Josephson array at offset charge 2/5 on the trellis lattice: moment bootstrap

On the infinite trellis lattice (the 3.3.3.4.4 tiling, of ladders joined by zigzag bonds), each site has a phase θ and an integer charge n = −i∂/∂θ. A site has 2 leg bonds, 1 rung bond and 2 zigzag bonds. With ν = n − 2/5 and θ_ij = θ_i − θ_j,
H = ½ Σ ν_i² − (1/8) Σ_leg cos θ_ij − (1/16) Σ_rung cos θ_ij − (1/16) Σ_zigzag cos θ_ij.
Bound the ground-state energy per site, e.

Bounds and proved ranges are rounded outwards (lower ends down, upper ends up). Gaps come from the rounded bounds.

A first lower bound is an uncertainty relation. Let C + iS = (1/8) Σ_leg exp i(θ − θ_j) + (1/16) exp i(θ − θ_rung) + (1/16) Σ_zigzag exp i(θ − θ_j) around a site, so that C² + S² ≤ 49/256. For A = ν − i(3/4)S, A†A ≥ 0 reads ν² ≥ ¾C − (9/16)S². A site's energy is at least ½ν² − ½C ≥ (9/32)C² − (1/8)C − 441/8192, so e ≥ −0.068. Using instead ν² ≥ 0.16 and C ≤ 7/16 gives −0.13875.

Trial states give the upper bounds 0.0523 from a mean-field product with ⟨n⟩ = 0.30 and |⟨exp iθ⟩| = 0.57; 0.0494 from a product of clusters of 4 sites.

The bootstrap works with the moments of a large periodic lattice's ground state, which stays a ground state when averaged over the space group, complex conjugation and the global phase. Let 1 be a neighbour of site 0 across a leg bond, 2 be a neighbour across a rung bond and 3 be a neighbour across a zigzag bond, with a prime for another such neighbour, and average over the choices. Products are Weyl-ordered. Then
e = ½⟨ν²⟩ − (1/8)⟨cos(θ₀ − θ₁)⟩ − (1/32)⟨cos(θ₀ − θ₂)⟩ − (1/16)⟨cos(θ₀ − θ₃)⟩.
Minimizing this under constraints that the ground state obeys gives a lower bound. For any operators O, the matrix ⟨O†O′⟩ is positive (positivity), and ⟨[H, O]⟩ = 0 (stationarity). As no O can lower the energy, the matrix G(O, O′) = ½⟨O†[H, O′] + O′†[H, O]⟩ is positive too (stability). For example,
⟨[H, ν₀ exp i(θ₀ − θ₁)]⟩ = −1/16 − (1/16)⟨cos(θ₁ − θ₁′)⟩ − (1/32)⟨cos(θ₁ − θ₂)⟩ − (1/16)⟨cos(θ₁ − θ₃)⟩ − ⟨ν₀ν₁ cos(θ₀ − θ₁)⟩ + ⟨ν₀² cos(θ₀ − θ₁)⟩ + (1/16)⟨cos(2θ₀ − 2θ₁)⟩ + (1/16)⟨cos(2θ₀ − θ₁ − θ₁′)⟩ + (1/32)⟨cos(2θ₀ − θ₁ − θ₂)⟩ + (1/16)⟨cos(2θ₀ − θ₁ − θ₃)⟩ = 0
⟨[H, ν₀ exp i(θ₀ − θ₂)]⟩ = −1/32 − (1/8)⟨cos(θ₁ − θ₂)⟩ − (1/16)⟨cos(θ₂ − θ₃)⟩ − ⟨ν₀ν₂ cos(θ₀ − θ₂)⟩ + ⟨ν₀² cos(θ₀ − θ₂)⟩ + (1/32)⟨cos(2θ₀ − 2θ₂)⟩ + (1/8)⟨cos(2θ₀ − θ₁ − θ₂)⟩ + (1/16)⟨cos(2θ₀ − θ₂ − θ₃)⟩ = 0
G(exp(iθ), exp(iθ)) = 1/2 + ⟨ν⟩
G(exp(−iθ), exp(−iθ)) = 1/2 − ⟨ν⟩
G(exp i(θ₀ − θ₁), exp i(θ₀ − θ₁)) = 1

The first rung is positivity for the operators 1, ν₀, and ν_j and exp ±iθ_0j for the 5 neighbours j of site 0. Later rungs add stationarity and stability, which grow with the moments in use, and these groups of operators (not counting any that the first rung has):
phases (16 operators): exp iθ within two steps
far (44 operators): ν and exp iθ_ij on bonds with an end within one step
two-step (40 operators): exp iθ_ik for two-step paths ijk that contain site 0
doubles (70 operators): exp 2iθ_ij on bonds at site 0, and exp ±i(θ_ji + θ_jk) for paths ijk that contain site 0
kicks (64 operators): exp iθ_i times 1, ν_i, ν_j or exp iθ_ij, and adjoints, on the same bonds
currents (20 operators): ν_i exp ±iθ_ij there
integers: ⟨O†N(N − 1)O′⟩ is positive for phase factors O, as N = n₀ or n₀ + n_j is a whole number
Each dual certificate is checked in interval arithmetic. Its residual is controlled by a priori bounds from ⟨ν²⟩ ≤ 0.60, which holds because e is at most the energy of n = 0.

Each row keeps the earlier constraints. Where there was a choice, the first column shows the gap that each candidate would leave, and the best was taken. Gaps to 0.0494 are relative to the best trial state's gain over the state n = 0, which is 0.08 − 0.0494 = 0.0306.
gap if added | added | moments | largest matrix | e ≥ | gap | seconds (other candidates excluded)
– | first rung | 37 | 17 | −0.0436 | 304% | 0.03
phases 304%, far 293%, two-step 269%, doubles 249%, kicks 227%, currents 227%, integers 193%, stationarity 304%, stability 304% | integers | 256 | 17 | −0.0097 | 193% | 0.1
phases 190%, far 179%, two-step 165%, doubles 144%, kicks 76%, currents 78%, stationarity 178%, stability 193% | kicks | 305 | 32 | 0.0260 | 76% | 0.2
phases 76%, far 76%, two-step 76%, doubles 76%, currents 68%, stationarity 69%, stability 76% | currents | 311 | 37 | 0.0287 | 68% | 0.2
phases 68%, far 59%, two-step 53%, doubles 62%, stationarity 65%, stability 68% | two-step | 1332 | 77 | 0.0333 | 53% | 2
phases 53%, far 51%, doubles 50%, stationarity 51%, stability 53% | doubles | 2209 | 147 | 0.0340 | 50% | 9
phases 50%, far 48%, stationarity 48%, stability 50% | stationarity | 2209 | 147 | 0.0348 | 48% | 7
phases 48%, far 45%, stability 48% | far | 2839 | 185 | 0.0357 | 45% | 14
phases 45%, stability 45% | phases | 2839 | 185 | 0.0357 | 45% | 18
– | stability | 3441 | 185 | 0.0357 | 45% | 27
The last rung has 134 stationarity equations. Its gap is 207% without integers, 62% without currents, 50% without two-step, 48% without doubles, 48% without stationarity, 48% without far and still 45% without any one of kicks, phases or stability.

Some optimal moments of the first and last rungs follow. They are uncertified, and quantities at an optimum use their unrounded values. Extremizing a moment on the last rung, with the energy held below the best trial state's, proves a range for it. A dash marks a first-rung moment that isn't in e, or a range that wasn't calculated.
moment | first rung | last rung | proved range
⟨ν⟩ | – | −0.09 | −0.31 to 0.14
⟨ν²⟩ | 0.07 | 0.25 | 0.19 to 0.31
⟨cos(θ₀ − θ₁)⟩ | 0.38 | 0.41 | 0.22 to 0.50
⟨cos(θ₀ − θ₂)⟩ | 0.376 | 0.376 | –
⟨cos(θ₀ − θ₃)⟩ | 0.336 | 0.384 | –
⟨ν₀ν₁⟩ | – | −0.038 | –
⟨cos(2θ₀ − 2θ₁)⟩ | – | 0.017 | –
The mean charge ⟨n⟩ = ⟨ν⟩ + 2/5 is strictly between 0 and 1, which excludes a Mott insulator of integer filling. In all, 0.0357 ≤ e ≤ 0.0494.

With integers, kicks, currents, two-step and doubles added, at other Josephson couplings:
factor | e ≥ | trial state's e | ⟨ν⟩
1/4 | 0.079285 | 0.079331 | −0.4001 to −0.3970
1/2 | 0.0723 | 0.0774 | −0.41 to −0.06
2 | −0.071 | −0.041 | −0.30 to 0.25
4 | −0.329 | −0.276 | −0.33 to 0.33